9 particles with the Coulomb repulsion 1/r in a periodic 2D cell

9 identical classical particles lie in a periodic cell of area 9, which is a square. They and their images interact by v(r) = 1/r, in a uniform neutralizing background. Enclose e₀, the least value of the energy per particle e.

Bounds, including those on the frustration, are rounded outwards (lower ones down, upper ones up). Gaps come from the printed bounds.

The edges are 3, 3, and the wave exp(2πik·x) with indices (n₁ n₂) has k² = q/9, where q = n₁² + n₂². Take Ewald's split v = s + w with s = erfc(√π r)/r, and let a hat denote the Fourier transform. Then e = b + ½ Σ s(r) + ½ Σ m ŵ(k). The first sum is over a particle's partners and images, averaged over particles, and the second over k ≠ 0, with m = |Σ exp(2πik·x)|²/81. The constant is b = [−ŝ(0) − w(0)]/2 = −2. Both sums are nonnegative, and a particle's own images give 3.65×10⁻¹⁴, so e₀ ≥ −2.0000.

A Bravais lattice fits if its reciprocal basis has integer indices with determinant ±9. The best found are:
basis | q | first three r (partners) | ½ Σ s | ½ Σ m ŵ | e, at most
(3 0) (1 3) | 9, 10 | 1 (2), 1.054 (2), 1.202 (2) | 0.0222 | 0.0222 | −1.9556
(3 0) (0 3) | 9, 9 | 1 (4), 1.414 (4), 2 (4) | 0.02493 | 0.02493 | −1.9501
(1 2) (4 −1) | 5, 17 | 0.745 (2), 1.374 (2), 1.414 (2) | 0.084 | 0.084 | −1.832
(1 1) (5 −4) | 2, 41 | 0.471 (2), 0.943 (2), 1.414 (2) | 0.523 | 0.523 | −0.95
None of 304 numerical descents beats the first.

Following Delsarte and Yudin, move a function g(x) = Σ g_k cos(2πk·x)/9 from the first sum to the second. Both stay nonnegative if g lies below s summed over images and g_k ≥ −ŵ(k), and the bound rises by [g₀ − g(0)]/2. Linear programs find g, and Taylor bounds on boxes prove the inequality. Gaps are relative to the 0.0444 between b and the upper bound. Unused waves have g_k = 0, so their ½ Σ m ŵ is dropped, which is listed for the best trial on the same scale. The relaxed (dual) optimum can give an unused wave an impossible m ≤ −0.002, and the first with k² < 5.5 is named.
q up to | waves | lower bound | gap | dropped | violated | seconds
2 | 8 | −1.9899 | 77% | 50% | m(2 0) = −0.46 | 0.05
5 | 20 | −1.9799 | 55% | 50% | m(4 0) = −0.32 | 0.1
10 | 36 | −1.9625 | 16% | 4.9% | m(4 0) = −0.32 | 0.08
20 | 68 | −1.9576 | 4.5% | under 0.1% | m(4 3) = −0.12 | 0.2
29 | 96 | −1.9572 | 3.6% | under 0.1% | m(5 4) = −0.043 | 0.2
45 | 144 | −1.9572 | 3.6% | under 0.1% | m(7 0) = −0.017 | 0.1
So −1.9572 ≤ e₀ ≤ −1.9556.

Some waves of the best certificate, with m averaged over those related by symmetry (uncertified; 0 means zero within the solvers' tolerance):
indices | number | q | k | ŵ | ŵ + g_k | m, relaxed | m, trial
(1 0) | 4 | 1 | 0.333 | 1.21 | 1.23 | 0 | 0
(1 1) | 4 | 2 | 0.471 | 0.503 | 0.503 | 0 | 0
(2 0) | 4 | 4 | 0.667 | 0.142 | 0.115 | 0 | 0
(2 1) | 8 | 5 | 0.745 | 0.0828 | 0.0582 | 0 | 0
(2 2) | 4 | 8 | 0.943 | 0.0192 | 0 | 0.040 | 0
(3 0) | 4 | 9 | 1.000 | 0.0122 | 0 | 0.38 | 0.50
(3 1) | 8 | 10 | 1.054 | 0.00781 | 0 | 0.27 | 0.25
(3 2) | 8 | 13 | 1.202 | 0.00216 | 0 | 0.31 | 0.25
(4 0) | 4 | 16 | 1.333 | 0.000623 | 0 | 0.046 | 0
(4 3) | 8 | 25 | 1.667 | 1.77×10⁻⁵ | 0.00075 | 0 | 0.25
Over all waves, and from unrounded values, the trial's ½ Σ (ŵ + g_k) m is 49% of the gap, with 49% from (4 3), and its pairs' s − g is the rest.

The infinite triangular crystal has e = −1.96052. This cell provably frustrates it, by between 0.0033 and 0.0050 per particle.